Slowest relaxation of a stirred mixture of 3 species

N particles react by
2A ⇌ A + B, k = 1 forward, 1 back
A + B ⇌ 2C, k = 2 forward, 2 back
A + C ⇌ 2B, k = 1 forward, 1 back
2B ⇌ B + C, k = 2 forward, 2 back
2B ⇌ 2C, k = 2 forward, 2 back
at rates k·nn′/N, or k·n(n − 1)/N for like reactants. Bound the master equation's least nonzero decay rate Δ, over all compositions, as N → ∞.

All bounds are rounded outwards (lower ones down, upper ones up). The percentage width comes from the printed bounds.

Write dp/dt = −Hp/N. Detailed balance holds at A:B:C = 1:1:1, so H is similar to a sum of positive terms hᵢⱼ, one for each pair of particles. Two particles: H = [[2,−1,0,0,0,0], [−2,3,0,0,0,−4], [0,0,1,−2,0,0], [0,0,−1,10,−2,−4], [0,0,0,−4,2,0], [0,−2,0,−4,0,8]] on AA,AB,AC,BB,BC,CC. So a pair term has norm at most 13.919.

Upper bounds. The fractions obey a′ = −a² − ab − ac + b² + 2c², b′ = a² − 3ab + 2ac − 8b² + 2bc + 6c², c′ = 4ab − ac + 7b² − 2bc − 8c². Near an equilibrium, linear observables are eigenfunctions up to an error of order 1/√N, so each nonzero eigenvalue x of the linearized dynamics is at least Δ. Its matrix is minus the Jacobian. For example, by composition A:B:C,
1:1:1 has [[4,−1,−3], [−1,17,−16], [−3,−16,19]]/3, x(3x² − 40x + 67) = 0, so Δ ≤ (20 − √199)/3 ≤ 1.9645.

Lower bounds. H² sums products of pair terms that coincide (≥ 0), share one particle (T) or are disjoint (R ≥ 0). If T + tR ≥ κH for n particles and some fixed t, averaging over the n-subsets of N particles gives T + tR(n − 3)/(N − 3) ≥ κH(N − 2)/(n − 2). For large N the left side is at most H², so Δ ≥ κ/(n − 2). For n = 3, κ is the least generalized eigenvalue away from the zero mode. On the class of connected states on which H acts:
AAA,AAB,AAC,ABB,ABC,ACC,BBB,BBC,BCC,CCC: H = [[6,−2,0,0,0,0,0,0,0,0], [−6,8,0,−2,0,−4,0,0,0,0], [0,0,4,−2,−1,0,0,0,0,0], [0,−2,−2,16,−2,−4,0,0,−4,0], [0,0,−2,−4,6,0,−6,0,0,−12], [0,−4,0,−4,0,10,0,−2,0,0], [0,0,0,0,−1,0,30,−4,−4,0], [0,0,0,0,0,−2,−12,14,−4,−12], [0,0,0,−4,0,0,−12,−4,12,0], [0,0,0,0,−2,0,0,−4,0,24]], T = [[30,−18,0,4,0,4,0,0,0,0], [−54,52,4,−38,4,−20,0,8,4,0], [0,4,10,−14,−5,0,6,0,8,0], [12,−38,−14,140,−18,−24,12,24,−68,24], [0,8,−10,−36,42,0,−150,48,32,−228], [12,−20,0,−24,0,42,24,−26,16,0], [0,0,2,4,−25,8,624,−112,−80,60], [0,8,0,24,24,−26,−336,162,−24,−240], [0,4,8,−68,16,16,−240,−24,112,0], [0,0,0,8,−38,0,60,−80,0,384]], κ = 0.2365
So Δ ≥ 0.236.

Lower bounds on Δ as n grows. Knabe's version uses only the n-particle gap ε and the pair term's norm, and the other columns are κ/(n − 2):
n | largest matrix | gap ε of H ≥ | Knabe (ε − 13.919)/(n − 2) | t = 0 | t = 1 | t = 100 | seconds
3 | 10 | 2.536 | none | 0.236 | 0.236 | 0.236 | 0.02
4 | 15 | 5.221 | none | 0.781 | 1.13 | 1.915 | 0.02
5 | 21 | 7.558 | none | 1.05 | 1.43 | 1.948 | 0.03
7 | 36 | 11.54 | none | 1.38 | 1.65 | 1.9572 | 0.03
10 | 66 | 17.45 | 0.441 | 1.58 | 1.77 | 1.9604 | 0.04
15 | 136 | 27.28 | 1.02 | 1.70 | 1.84 | 1.9621 | 0.1
25 | 351 | 46.93 | 1.43 | 1.78 | 1.896 | 1.9631 | 0.7

So 1.9631 ≤ Δ ≤ 1.9645, a width of 0.071% of the upper bound. A worst state (uncertified) at n = 25, t = 100 has mean composition 35:33:32%, against 33:33:33% (100% in all before rounding) for the best equilibrium above.